Building Bazley's bound for ¹A₁, ³B₂ and ¹B₂ in Li₂He⁶⁺ (equilateral triangle, R = 1.5 bohr)

Two electrons move in the continuum around fixed nuclei: Li(1), Li(2) and He form an equilateral triangle of side R, where R = 1.5. In atomic units Ĥ = h₁ + h₂ + 1/r₁₂, with h = −∇²/2 − 3/r_Li(1) − 3/r_Li(2) − 2/r_He. Energies omit the nuclear repulsion, 2·6/1.5 + 9/1.5 = 14. The point group is C2v, with Li(1) at (0, 0.75, −0.32), Li(2) at (0, −0.75, −0.32) and He at (0, 0, 0.97). In each of the sectors ¹A₁ (totally symmetric), ³B₂ (transforming like y) and ¹B₂, the levels are E₀ ≤ E₁ ≤ …, with each multiplet counted once. Which configurations carry the lower bound on E₀?

Bounds are rounded outwards (lower ones down, upper ones up). Gaps and percentages come from the printed numbers.

The states of h below −1.56 are counted by the eigenvalues above 1 of its Birman–Schwinger kernel. Expanding that in 1950 Sturmians, with a bound on the rest, shows that eigenvalue number 29 is at most 0.967, so there are only 28: 12×a₁ + 7×b₂ + 6×b₁ + 3×a₂. Gaussian orbitals |i⟩ approximate those, and 2×b₁ + 3×a₁ + 3×b₂ + a₂ more, marked °, allow for correlation. Bounds on their residuals prove h ≥ Σ eᵢ|i⟩⟨i| − 1.56(1 − P), where P projects on all 37. These are the main ones used below, with their radius about the centre of charge, their mean inverse distance from each kind of centre (which shows where they sit) and their e:

orbital | √⟨r²⟩ | ⟨1/r_Li(1)⟩ | ⟨1/r_He⟩ | e
1a₁ | 0.888 | 1.74 | 0.76 | −8.243
1b₂ | 0.977 | 1.94 | 0.67 | −7.519
2a₁ | 1.11 | 0.83 | 2.07 | −5.843
3a₁ | 1.3 | 1.03 | 0.60 | −3.891
4a₁ | 1.6 | 0.77 | 0.73 | −3.647
2b₂ | 1.5 | 0.76 | 0.85 | −3.563
5a₁ | 1.7 | 0.73 | 0.85 | −3.225
3b₂ | 2.1 | 0.71 | 0.45 | −3.003
9a₁ | 3.0 | 0.45 | 0.41 | −2.019
7b₂ | 3.6 | 0.41 | 0.30 | −1.721
13a₁° | 2.1 | 1.05 | 1.03 | −1.208
15a₁° | 2.1 | 1.30 | 0.75 | −0.717
10b₂° | 2.2 | 1.36 | 0.53 | −0.488

Without repulsion a configuration has its bare energy, the sum of its e. A state with an electron outside P is only known to lie above −8.243 − 1.56 = −9.803, a ceiling on every bound from these orbitals. Bazley's projection restores part of the repulsion: by Cauchy–Schwarz, 1/r₁₂ is at least the operator that is (Q r₁₂ Q)⁻¹ on a set Q of configurations and 0 elsewhere, so that replacement lowers every level. A bound is set either by an eigenvalue of the matrix inside Q or by something left outside. Q starts from the lowest configuration. Each later step adds the lowest one outside if that holds the bound down, and otherwise the one that gains most at that step. The first few give a certificate: with their bare energies D on a diagonal and a rounded matrix M ≥ Q r₁₂ Q, completing squares in D + M⁻¹ − x leaves as many negative ones as there are eigenvalues below x. That is done with the exact M⁻¹ and shown rounded, without terms under 0.0005, and rounding M and x can leave it a little below the table's row for the same configurations. The conclusions use each table's last row, and not these short certificates.

¹A₁ has 15·16/2 (a₁⊗a₁) + 10·11/2 (b₂⊗b₂) + 8·9/2 (b₁⊗b₁) + 4·5/2 (a₂⊗a₂) = 221 configurations. From above, 256 correlated Gaussians give −15.4180, which leaves 1.0680 to recover from bare (1a₁)².

added to Q | its bare energy | bound set by | E₀ ≥ | recovered
(1a₁)² | −8.243 − 8.243 = −16.486 | Q's matrix | −15.570 | 85.8%
(1b₂)² | −7.519 − 7.519 = −15.038 | Q's matrix | −15.527 | 89.8%
1a₁ 4a₁ | −8.243 − 3.647 = −11.890 | Q's matrix | −15.513 | 91.1%
1a₁ 15a₁° | −8.243 − 0.717 = −8.960 | Q's matrix | −15.507 | 91.7%
1a₁ 9a₁ | −8.243 − 2.019 = −10.262 | Q's matrix | −15.503 | 92.0%
1a₁ 3a₁ | −8.243 − 3.891 = −12.134 | Q's matrix | −15.499 | 92.4%
1a₁ 5a₁ | −8.243 − 3.225 = −11.468 | Q's matrix | −15.495 | 92.8%
all 221 |  | Q's matrix | −15.455 | 96.5%

For the first three, with x = −15.514:

rows of M | rows of M⁻¹, to four decimals | diagonal of D + M⁻¹ − x
1.092  −0.394  −0.186 | 1.0605  0.3523  0.1034 | 0.0885
−0.394  1.163  0.078 | 0.3523  0.9797  −0.0066 | 1.4557
−0.186  0.078  1.642 | 0.1034  −0.0066  0.6210 | 4.2450

The quadratic form is about 4.245(v₃ + 0.024v₁ − 0.002v₂)² + 1.456(v₂ + 0.242v₁)² + 0.0006v₁². Outside Q nothing is below 1a₁ 2a₁ at −14.086, so E₀ ≥ −15.514, against the table's −15.513.

³B₂ has 15·10 (a₁⊗b₂) + 8·4 (b₁⊗a₂) = 182 configurations. From above, 256 correlated Gaussians give −15.0486, which leaves 0.7134 to recover from bare 1a₁ 1b₂.

added to Q | its bare energy | bound set by | E₀ ≥ | recovered
1a₁ 1b₂ | −8.243 − 7.519 = −15.762 | Q's matrix | −15.108 | 91.7%
1b₂ 3a₁ | −7.519 − 3.891 = −11.410 | Q's matrix | −15.092 | 93.9%
1b₂ 4a₁ | −7.519 − 3.647 = −11.166 | Q's matrix | −15.086 | 94.8%
1a₁ 3b₂ | −8.243 − 3.003 = −11.246 | Q's matrix | −15.084 | 95.0%
1a₁ 10b₂° | −8.243 − 0.488 = −8.731 | Q's matrix | −15.081 | 95.5%
1a₁ 7b₂ | −8.243 − 1.721 = −9.964 | Q's matrix | −15.079 | 95.7%
1b₂ 13a₁° | −7.519 − 1.208 = −8.727 | Q's matrix | −15.077 | 96.0%
all 182 |  | Q's matrix | −15.061 | 98.3%

For the first three, with x = −15.087:

rows of M | rows of M⁻¹, to four decimals | diagonal of D + M⁻¹ − x
1.529  −0.253  −0.174 | 0.6797  0.1103  0.0655 | 0.0047
−0.253  1.530  0.048 | 0.1103  0.6721  −0.0076 | 4.3491
−0.174  0.048  1.726 | 0.0655  −0.0076  0.5862 | 4.5072

The quadratic form is about 4.507(v₃ + 0.015v₁ − 0.002v₂)² + 4.349(v₂ + 0.025v₁)² + 0.0010v₁². Outside Q nothing is below 1b₂ 2a₁ at −13.362, so E₀ ≥ −15.087, against the table's −15.086.

¹B₂ has 15·10 (a₁⊗b₂) + 8·4 (b₁⊗a₂) = 182 configurations. From above, 256 correlated Gaussians give −14.0683, which leaves 1.6937 to recover from bare 1a₁ 1b₂.

added to Q | its bare energy | bound set by | E₀ ≥ | recovered
1a₁ 1b₂ | −8.243 − 7.519 = −15.762 | Q's matrix | −14.409 | 79.9%
1b₂ 2a₁ | −7.519 − 5.843 = −13.362 | Q's matrix | −14.389 | 81.1%
1b₂ 3a₁ | −7.519 − 3.891 = −11.410 | Q's matrix | −14.371 | 82.1%
1a₁ 3b₂ | −8.243 − 3.003 = −11.246 | Q's matrix | −14.357 | 83.0%
1b₂ 5a₁ | −7.519 − 3.225 = −10.744 | Q's matrix | −14.346 | 83.6%
1a₁ 10b₂° | −8.243 − 0.488 = −8.731 | Q's matrix | −14.337 | 84.1%
1a₁ 7b₂ | −8.243 − 1.721 = −9.964 | Q's matrix | −14.328 | 84.7%
all 182 |  | Q's matrix | −14.207 | 91.8%

For the first three, with x = −14.374:

rows of M | rows of M⁻¹, to four decimals | diagonal of D + M⁻¹ − x
0.740  −0.165  −0.118 | 1.4089  0.1619  0.1346 | 0.0209
−0.165  1.504  −0.082 | 0.1619  0.6857  0.0565 | 1.6977
−0.118  −0.082  1.334 | 0.1346  0.0565  0.7650 | 3.7290

The quadratic form is about 3.729(v₃ + 0.036v₁ + 0.015v₂)² + 1.697(v₂ + 0.094v₁)² + 0.0010v₁². Outside Q nothing is below 1a₁ 2b₂ at −11.806, so E₀ ≥ −14.374, against the table's −14.371.

Taking out of the full Q every configuration with an orbital of one symmetry lowers the bounds by:

orbitals | ¹A₁ | ³B₂ | ¹B₂
a₁ | 1.031 (to bare (1a₁)²) | 0.701 (to bare 1a₁ 1b₂) | 1.555 (to bare 1a₁ 1b₂)
b₂ | 0.050 | 0.701 (to bare 1a₁ 1b₂) | 1.555 (to bare 1a₁ 1b₂)
b₁ | 0.007 | 0.001 | 0.018
a₂ | 0.002 | 0.001 | 0.018

The full bounds took 28 s. In the vector that attains each (uncertified), the slack comes from the projected repulsion and from replacing h by e. Those two parts reach from the unrounded bound up to that vector's own true energy, and so need not add up to the gap to the Gaussians' upper bound. That gap is also given relative to the ionization energy (the ion's ground energy, from a separate trial function, less this level's upper bound: −8.239 + 15.418 = 7.179 for ¹A₁, −8.239 + 15.048 = 6.809 for ³B₂, −8.239 + 14.068 = 5.829 for ¹B₂).

sector | leading weights | true − projected repulsion | ⟨h₁ + h₂⟩ − bare | gap
¹A₁ | (1a₁)² 0.923, (1b₂)² 0.072, 1a₁ 4a₁ 0.0010 | 0.9445 − 0.9100 = 0.0345 | 0.0079 | 0.0370 (0.52%)
³B₂ | 1a₁ 1b₂ 0.998, 1b₂ 3a₁ 0.00086, 1b₂ 4a₁ 0.00030 | 0.6977 − 0.6930 = 0.0047 | 0.0078 | 0.0124 (0.18%)
¹B₂ | 1a₁ 1b₂ 0.974, 1b₂ 2a₁ 0.016, 1a₁ 3b₂ 0.0023 | 1.6141 − 1.4641 = 0.1500 | 0.0111 | 0.1387 (2.4%)